Grand potential of free fermions on the rutile net with two types of bond at T = 1/2

The infinite rutile net has sites A to F in each cell (r₁,r₂,r₃). With a bare letter meaning cell 0, the bonds of type 1 are the translates of A–B(1,0,0), A–C(0,−1,0), A–D, A–D(0,0,−1), A–E, A–E(0,0,−1), B–F, B–F(0,0,−1), C–F and C–F(0,0,−1); those of type 2 are the translates of D–F(1,−1,0) and E–F. Spinless fermions hop with the one-particle matrix h, whose elements are −2 on type 1 and −1 on type 2, with site energies −1 measured from the chemical potential. With Boltzmann's constant 1, bound W = −1/2 − T ln 2 − Ω, where Ω is the grand potential per site.

Bounds are rounded outwards (lower ones down, upper ones up), and the gaps between them come from the printed numbers.

Over h's eigenvalues ε, Ω = ⟨ε⟩/2 − T⟨ln 2cosh(ε/2T)⟩. So W is the mean of g(x) = (1/2) ln cosh(√x) over the spectrum of x = h². As a sum of T ln(1 + x/ν²) over Matsubara frequencies ν, g has derivatives of alternating sign. The absolute entries of h map the site weights (6, 4, 4, 4, 4, 5) to (54, 36, 36, 33, 33, 45), at most 9 times as much, so x ≤ 81.

Summing the squares in a row of hᵏ gives the diagonal of h²ᵏ.
At A, h²: 6×2² + 1² = 25; h⁴: 25² + 2×8² + 10×4² + 4×2² = 929.
At B and C, h²: 3×2² + 1² = 13; h⁴: 13² + 8² + 12×4² + 4×2² = 441; h⁶: 70² + 2×66² + 37² + 3×24² + 3×16² + 9×12² + 6×8² + 4×6² + 8×4² = 19429.
At D and E, h²: 2×2² + 2×1² = 10; h⁴: 10² + 8² + 10×4² + 5×2² + 1² = 345.
At F, h²: 4×2² + 3×1² = 19; h⁴: 19² + 2×8² + 8×4² + 6×2² = 641; h⁶: 4×66² + 55² + 2×29² + 2×24² + 8×16² + 8×12² + 14×8² + 4×6² + 12×4² = 27715.

For k = 0, 1, …, the moments mₖ = ⟨xᵏ⟩ begin 1, 15, 1571/3, 23359, 3571811/3, 66114575, 11675410115/3, 238786379903. The means of (81 − x)xᵏ begin 66, 2074/3, 19058, 2104426/3, 30324322, 4390431610/3.

A Gauss, Radau or Lobatto rule replaces the spectrum by a few weighted nodes with the same moments up to order K, fixing none, one or both ends of x's range as nodes. The others are the roots of a polynomial that is orthogonal under the weight which vanishes at those ends. The rule integrates a Hermite interpolant of g, whose remainder has one sign, so rules with a node at 0 give lower bounds and the others upper bounds.
K = 1: Lobatto gives (22/27) g(0) + (5/27) g(81), so W ≥ 0.769.
   Gauss gives g(15), so W ≤ 1.591.
K = 2: Radau gives (896/1571) g(0) + (675/1571) g(1571/45), so W ≥ 1.120.
   Radau gives 0.9358 g(1037/99) + (224/3491) g(81) ≈ 1.191 + 0.267, so W ≤ 1.458.
K = 3: Lobatto gives 0.5052 g(0) + 0.4693 g(27.57) + 0.02545 g(81) ≈ 0 + 1.069 + 0.106, so W ≥ 1.175.
   Gauss, from the roots of 168x² − 8721x + 42839, gives 0.76770 g(5.4935) + 0.23230 g(46.417) ≈ 0.637 + 0.711, so W ≤ 1.348.
K = 4: Radau, from the roots of 42839x² − 3165033x + 43783072, gives 0.42804 g(0) + 0.45154 g(18.43) + 0.12042 g(55.45) ≈ 0 + 0.8128 + 0.4066, so W ≥ 1.219.
   Radau, from the roots of 219343x² − 9315546x + 34241039, gives 0.6977 g(4.065) + 0.28923 g(38.41) + 0.013036 g(81) ≈ 0.468 + 0.796 + 0.054, so W ≤ 1.318.

Gaps are relative to the last row's midpoint, W ≈ 1.27, and some odd K are skipped.
K | W ≥ | W ≤ | gap/W
5 | 1.233 | 1.292 | 4.6%
6 | 1.247 | 1.283 | 2.8%
7 | 1.253 | 1.276 | 1.8%
8 | 1.259 | 1.273 | 1.1%
10 | 1.2645 | 1.2698 | 0.42%
12 | 1.2666 | 1.2688 | 0.17%
14 | 1.26757 | 1.26836 | 0.062%
These rules and 14 exact moments took 1 s. The high-temperature series begins 15/4 − 1571/72 + 23359/90 − 60720787/15120 ≈ −3774, with growing terms. At K = 8, knowing only x ≤ 162 gives W ≤ 1.275, and having no ceiling W ≤ 1.276, which multiply the gap by 1.1 and 1.2.

Now reverse the hopping's sign on the D–F(1,−1,0) bonds.
At A, h²: 6×2² + 1² = 25; h⁴: 25² + 2×8² + 10×4² + 4×2² = 929.
At B and C, h²: 3×2² + 1² = 13; h⁴: 13² + 8² + 12×4² + 4×2² = 441; h⁶: 70² + 2×66² + 37² + 3×24² + 3×16² + 9×12² + 6×8² + 4×6² + 8×4² = 19429.
At D and E, h²: 2×2² + 2×1² = 10; h⁴: 10² + 8² + 10×4² + 5×2² + 1² = 345.
At F, h²: 4×2² + 3×1² = 19; h⁴: 19² + 2×8² + 8×4² + 6×2² = 641; h⁶: 4×66² + 55² + 2×29² + 2×24² + 8×16² + 8×12² + 14×8² + 4×6² + 12×4² = 27715.
The moments become 1, 15, 1571/3, 23359, 3559523/3, 195845165/3, …, first differing at m₄. With the same K for both models, it takes K = 14 to prove that this lowers Ω, by W ≥ 1.26855 against the old bound, W ≤ 1.26836.